Second-order bounds on the dipole moment μ_z of CuCO⁺

CuCO⁺ is linear, in the order Cu–C–O along z. It has Cu–C = 1.92 Å and C–O = 1.12 Å. Ĥ is the Coulomb Hamiltonian of 10 electrons (32 more are frozen) in 9 orbitals: 1δ⁴ 4π⁴ 11σ² of Hartree–Fock (RHF) in def2-TZVP, and the span of their 4 most occupied MP2 natural virtuals. Its rounded integrals define a finite-basis problem, not the continuum one. Energies are in Eh, with totals counted from E(RHF) = −1751.491 Eh. The Fock levels are 1δ −0.793 (100% on Cu), 4π −0.785 (94% on Cu), 11σ −0.743 (76% on Cu), 5π 1.244 and 2δ 1.501. Percentages are uncertified weights of orbitals on atoms and, below, of vectors in excitations i → a of the RHF determinant (only the largest are listed).

ψ is the lowest of 1368 ¹A₁ states (in C₂v), and A is the dipole moment μ_z, Σqz over all charges q, about the centre of nuclear charge (in D). Operators are projected on these states. Enclose ⟨A⟩ in ψ with a width quadratic in the error of the trial states φ: configuration interaction truncated by excitation rank. A sharp floor under the second level may be used. Bounds are rounded outwards. Widths are taken from the printed bounds; other table entries, intermediate steps and diagnostics use unrounded values.

As exceptions, shares of the width and ratios quoted in the text come from the printed numbers. The bound s on the sine of φ's angle to ψ is rounded up.

The one-electron matrix of A has the rounded eigenvalues 2.2, 2.51 (×2), 3.57 (×2), 3.99 (×2), 4 (×2), and the frozen electrons add −35.90. Filling the unrounded ones from either end with 5 pairs gives A₋ = −7.2 ≤ A ≤ A₊ = 3.3. The second ¹A₁ level (97% 4π → 5π), rounded down, is β = 1.310. A verified Cholesky factorization of Ĥ − β plus a rank-one term proves that only ψ lies below it (this step needs the whole matrix, and is not timed below). Let E and a be the means in φ, r = (Ĥ − E)φ, σ = ‖r‖ and f = (A − a)φ. By Temple and Eckart, the sine of φ's angle to ψ is at most s = σ/√(σ² + (β − E)²).

For x ⊥ φ, subtracting [Ĥ, |x⟩⟨φ| − |φ⟩⟨x|] from A leaves ⟨A⟩ unchanged since ψ is an eigenstate (the hypervirial theorem). In φ, the mean becomes a′ = a − 2⟨r, x⟩ and the spread ρ = ‖f − Kx‖, where K is Ĥ − E projected off φ. Splitting ψ along and across φ then puts ⟨A⟩ between a′ ∓ 2sρ + s²(A∓ − a′ ∓ 2σ‖x‖), and solving Kx ≈ f removes the term linear in s.

CISDTQ5 has E = −0.1389 and σ = 0.02770, so s = 0.02770/√(0.02770² + 1.4489²) ≈ 0.0192. It has a = −2.78342, ‖f‖ = 0.9290 and ⟨r, f⟩ = 0.000144. On f, K has mean 1.7986 and root mean square 1.8471, so the best multiple is x = (1.7986/1.8471²) f = 0.527 f, with ρ = 0.9290×√(1 − (1.7986/1.8471)²) ≈ 0.21. With x minimizing ρ among m vectors f, Kf, …:
m | ms | ρ | ‖x‖ | a′ | 2sρ | lower | upper
0 | – | 0.929 | 0 | −2.78342 | 0.0355 | −2.821 | −2.745
1 | 5 | 0.212 | 0.490 | −2.78357 | 0.00809 | −2.794 | −2.773
2 | 8 | 0.104 | 0.531 | −2.78371 | 0.00398 | −2.790 | −2.777
4 | 11 | 0.0176 | 0.548 | −2.78359 | 0.000673 | −2.7859 | −2.7806
8 | 16 | 0.000343 | 0.548 | −2.78358 | 1.31×10⁻⁵ | −2.7853 | −2.7813
16 | 25 | 2.46×10⁻⁷ | 0.548 | −2.78358 | 9.42×10⁻⁹ | −2.7853 | −2.7813

At m = 8 the bounds are −2.78358 − 1.31×10⁻⁵ − 0.000365×(4.42 + 0.030) and −2.78358 + 1.31×10⁻⁵ + 0.000365×(6.08 + 0.030). The two terms in ρ are then 0.66% of the width, against 93% at m = 0. The last x is 88% 4π → 5π and 8.4% 1δ → 2δ, and its largest contributions to a′ − a are −9.4×10⁻⁵ (1δ³ 4π³ → 5π³ 2δ³), −6.1×10⁻⁵ (1δ² 4π⁴ → 5π⁴ 2δ²) and −1.4×10⁻⁵ (1δ⁴ 4π² → 5π² 2δ⁴).

Diagonalization gives −2.78358, from which these errors are counted. Each row uses the first m within 15% of its best width, and the last column divides its width by 0.0204, the distance from RHF's −2.7632 to the uncertified true −2.7836 (A₋ or A₊ marks a bound no better than that):
φ | dimension | σ | s | error of a | of the last a′ | width at m = 0 | m used | lower | upper | relative width
RHF | 1 | 0.824 | 0.533 | 0.020 | −0.0024 | 5.3 | 2 | −4.6 | −0.5 | 200
CISD | 66 | 0.246 | 0.168 | −0.0074 | 0.00071 | 0.94 | 4 | −2.94 | −2.58 | 18
CISDT | 276 | 0.215 | 0.148 | 0.0042 | −2.4×10⁻⁵ | 0.79 | 4 | −2.90 | −2.63 | 13
CISDTQ | 717 | 0.0630 | 0.0435 | −0.00088 | 3.1×10⁻⁵ | 0.19 | 8 | −2.793 | −2.771 | 1.1
CISDTQ5 | 1116 | 0.0277 | 0.0192 | 0.00016 | 6.7×10⁻⁷ | 0.076 | 8 | −2.7853 | −2.7813 | 0.20
CISDTQ56 | 1322 | 0.0100 | 0.00694 | −1.1×10⁻⁵ | 4.2×10⁻⁷ | 0.027 | 8 | −2.78381 | −2.78328 | 0.026

From CISD to CISDTQ56, s falls 24-fold, the plain width 35-fold and the corrected one 680-fold. The RHF value, −2.763163, is first excluded by CISDTQ, and CISDTQ56 proves that correlation in this space lowers ⟨A⟩ by 0.02011 to 0.02065 D. ⟨A⟩ is negative, as RHF is the first to prove. Of the uncertified shift, −0.0204, changes of occupation (chiefly 1δ −0.029, 4π −0.029, 5π +0.030 and 2δ +0.029) supply −0.0081. The other −0.0123 is off-diagonal, A_pq times the density matrix, with its largest term from 4π–5π (4×0.510×(−0.00602) ≈ −0.012).

Changing C–O from 1.12 Å, with new orbitals, CISDTQ56 gives:
C–O | RHF | range | s | m | ρ | a′ | lower | upper
1.00 Å | −2.21 | [−5.57, 1.91] | 0.0072 | 8 | 0.00024 | −2.23665 | −2.23684 | −2.23643
1.20 Å | −3.151 | [−10.5, 9.2] | 0.0056 | 8 | 0.00078 | −3.13746 | −3.13770 | −3.13707
1.30 Å | −3.646 | [−48.3, 37.6] | 0.011 | 8 | 0.015 | −3.6600 | −3.6650 | −3.6554

So ⟨A⟩ falls at each step from 1.00 Å to 1.30 Å.